Order of two Bloch levels at Γ in a tetragonal lattice with space group P42₁2

A particle in the infinite continuum has H = −∇² + V, with

V = −0.3 C₁ + 0.2 C₂ − 0.2 C₃
C₁ = cos z
C₂ = cos x sin z − cos y sin z
C₃ = sin 2x sin y cos z + sin x sin 2y cos z

The coordinates are the phases bᵢ·r of the cell's reciprocal basis, so ∇² = ∂x² + ∂y² + 0.75∂z², with energies in units of ħ²b₁²/2m. Reciprocal vectors G = (h, j, l) have integer entries, and |G|² = h² + j² + 0.75l².

At Bloch vector k = (0, 0, 0), sector A is even under (x, y, z) → (−y, −x, −z), and odd under (−x, −y, z). Sector B is odd under (−y + π, x + π, z) and (−x + π, y + π, −z). Bound their lowest levels, E_A and E_B, and Δ = E_B − E_A.

Bounds are rounded outwards (lower ones down, upper ones up), and each term in a sum's upper bound is rounded up. Percentages, and bounds on Δ for this V, come from the printed numbers.

Term by term V ≥ −(0.3×1 + 0.2×2 + 0.2×2) = −1.1, and subdividing the cell proves V ≥ v = −0.608.

Sector A has symmetrized waves of kinetic energy 1, 1.75, 1.75, …, of which nine are needed.

function | kinetic energy t | mean square
f₁ = sin x − sin y | 1 | 1
f₂ = sin x cos z − sin y cos z | 1.75 | 1/2
f₃ = sin(x + y) sin z | 2.75 | 1/4
f₄ = sin(x − y) cos z | 2.75 | 1/4
f₅ = sin 2x sin z + sin 2y sin z | 4.75 | 1/2
f₆ = sin 2x cos z − sin 2y cos z | 4.75 | 1/2
f₇ = sin(2x − 2y) cos z | 8.75 | 1/4
f₈ = sin(3x + y) cos z − sin(x + 3y) cos z | 10.75 | 1/2
f₉ = sin(3x − y) cos z + sin(x − 3y) cos z | 10.75 | 1/2

C₁f₁ = f₂
C₂f₁ = −f₃ + (1/2) f₅
C₃f₁ = −(1/2) f₄ − (1/2) f₆ + (1/2) f₇ − (1/4) f₈ + (1/4) f₉
Vf₁ = −0.3 f₂ − 0.2 f₃ + 0.1 f₄ + 0.1 f₅ + 0.1 f₆ − 0.1 f₇ + 0.05 f₈ − 0.05 f₉

So f₁ has energy θ = 1, and squared couplings (after normalization) w₂ = 0.3²/2 = 0.045, w₃ = 0.2²/4 = 0.01, w₄ = 0.1²/4 = 0.0025, w₅ = 0.1²/2 = 0.005, w₆ = 0.1²/2 = 0.005, w₇ = 0.1²/4 = 0.0025, w₈ = 0.05²/2 = 0.00125 and w₉ = 0.05²/2 = 0.00125. Orthogonal to f₁, H ≥ t + v ≥ 1.75 − 0.608 = 1.142. By the Schur complement, any E below 1.142 with Σ w/(t + v − E) ≤ θ − E is a lower bound. At E = 0.83 the sum is 0.045/0.312 + 0.0125/1.312 + 0.01/3.312 + 0.0025/7.312 + 0.0025/9.312 ≤ 0.145 + 0.010 + 0.004 + 0.001 + 0.001 = 0.161, and θ − E = 0.17, so E_A ≥ 0.83. Temple's inequality, with variance Σw = 0.0725 and the second level at least 1.142, gives 1 − 0.0725/0.142 ≥ 0.48. V averages 0 in f₂, so f₁ + u f₂ has energy (1 − 0.3 u + 0.875 u²)/(1 + 0.5 u²), and u = 0.37 gives E_A ≤ 0.95.

Sector B starts at t = 1, 1.75, 2, …, of which six are needed.

function | t | mean square
g₁ = cos x + cos y | 1 | 1
g₂ = cos x cos z + cos y cos z | 1.75 | 1/2
g₃ = sin x sin y cos z | 2.75 | 1/8
g₄ = cos 2x sin z − cos 2y sin z | 4.75 | 1/2
g₅ = sin 2x sin 2y cos z | 8.75 | 1/8
g₆ = sin 3x sin y cos z + sin x sin 3y cos z | 10.75 | 1/4

C₁g₁ = g₂
C₂g₁ = (1/2) g₄
C₃g₁ = g₃ + g₅ + (1/2) g₆
Vg₁ = −0.3 g₂ − 0.2 g₃ + 0.1 g₄ − 0.2 g₅ − 0.1 g₆

Here θ = 1, and w₂ = 0.3²/2 = 0.045, w₃ = 0.2²/8 = 0.005, w₄ = 0.1²/2 = 0.005, w₅ = 0.2²/8 = 0.005 and w₆ = 0.1²/4 = 0.0025. E must stay below 1.75 − 0.608 = 1.142. At E = 0.84 the sum is 0.045/0.302 + 0.005/1.302 + 0.005/3.302 + 0.005/7.302 + 0.0025/9.302 ≤ 0.150 + 0.004 + 0.002 + 0.001 + 0.001 = 0.158, and θ − E = 0.16, so E_B ≥ 0.84. Temple's inequality, with variance Σw = 0.0625, gives 1 − 0.0625/0.142 ≥ 0.55. V averages 0 in g₂, so g₁ + u g₂ has energy (1 − 0.3 u + 0.875 u²)/(1 + 0.5 u²), and u = 0.37 gives E_B ≤ 0.95.

So far −0.11 ≤ Δ ≤ 0.12, which leaves the order open. Now let P project on a sector's n functions of least kinetic energy, listed above or not. Ritz's upper bound ignores the rest. Schur's lower bound keeps the couplings to them, but lowers V to −0.608 among them. Aronszajn's lowers W = V + 0.608 ≥ 0 to WP(PWP)⁻¹PW, and also bounds the second level, which Temple's inequality needs.

sector | n | Ritz (upper) | Schur | Aronszajn | Temple | (upper − best lower)/splitting | time
A | 1 | 1.00 | 0.83 | 0.86 | 0.48 | 3026% | 3 ms
A | 3 | 0.945 | 0.929 | 0.930 | 0.877 | 324% | 3 ms
A | 9 | 0.9369 | 0.9329 | 0.9330 | 0.9157 | 84% | 3 ms
A | 21 | 0.93409 | 0.93342 | 0.93342 | 0.92710 | 14% | 6 ms
A | 49 | 0.933470 | 0.933459 | 0.933459 | 0.933308 | 0.24% | 11 ms
A | 111 | 0.93345981 | 0.93345978 | 0.93345978 | 0.93345907 | 0.00065% | 33 ms
B | 1 | 1.00 | 0.84 | 0.86 | 0.81 | 3026% | 4 ms
B | 3 | 0.9439 | 0.9362 | 0.9366 | 0.9201 | 158% | 4 ms
B | 8 | 0.9391 | 0.9380 | 0.9380 | 0.9292 | 24% | 5 ms
B | 18 | 0.93839 | 0.93807 | 0.93807 | 0.93494 | 6.9% | 6 ms
B | 42 | 0.93808666 | 0.93808653 | 0.93808653 | 0.93808380 | 0.0028% | 9 ms

Hence 0.00462672 ≤ Δ ≤ 0.00462688, and A is lower. Among all the levels at this k (uncertified), E_A is shared by bands 4 and 5 and E_B is band 6.

First-order perturbation theory gives Δ = 0, missing the splitting. Second order gives 1 − 0.045/0.75 − 0.0125/1.75 − 0.01/3.75 − 0.0025/7.75 − 0.0025/9.75 ≈ 0.9296 for A, which is provably too low, by about 83% of |Δ|. For B it gives 1 − 0.045/0.75 − 0.005/1.75 − 0.005/3.75 − 0.005/7.75 − 0.0025/9.75 ≈ 0.9349, which is provably too low, by about 69% of |Δ|.

With λV in place of V, the two unrounded second-order sums predict Δ ≈ 0.005296 λ².

λ | predicted | certified Δ
−1 | 0.00530 | [0.00462, 0.00463]
0.25 | 0.000331 | [0.000327, 0.000328]
0.5 | 0.00132 | [0.00127, 0.00128]
1 | 0.00530 | [0.00462, 0.00463]
2 | 0.0212 | [0.0138, 0.0139]
4 | 0.0847 | [0.0296, 0.0297]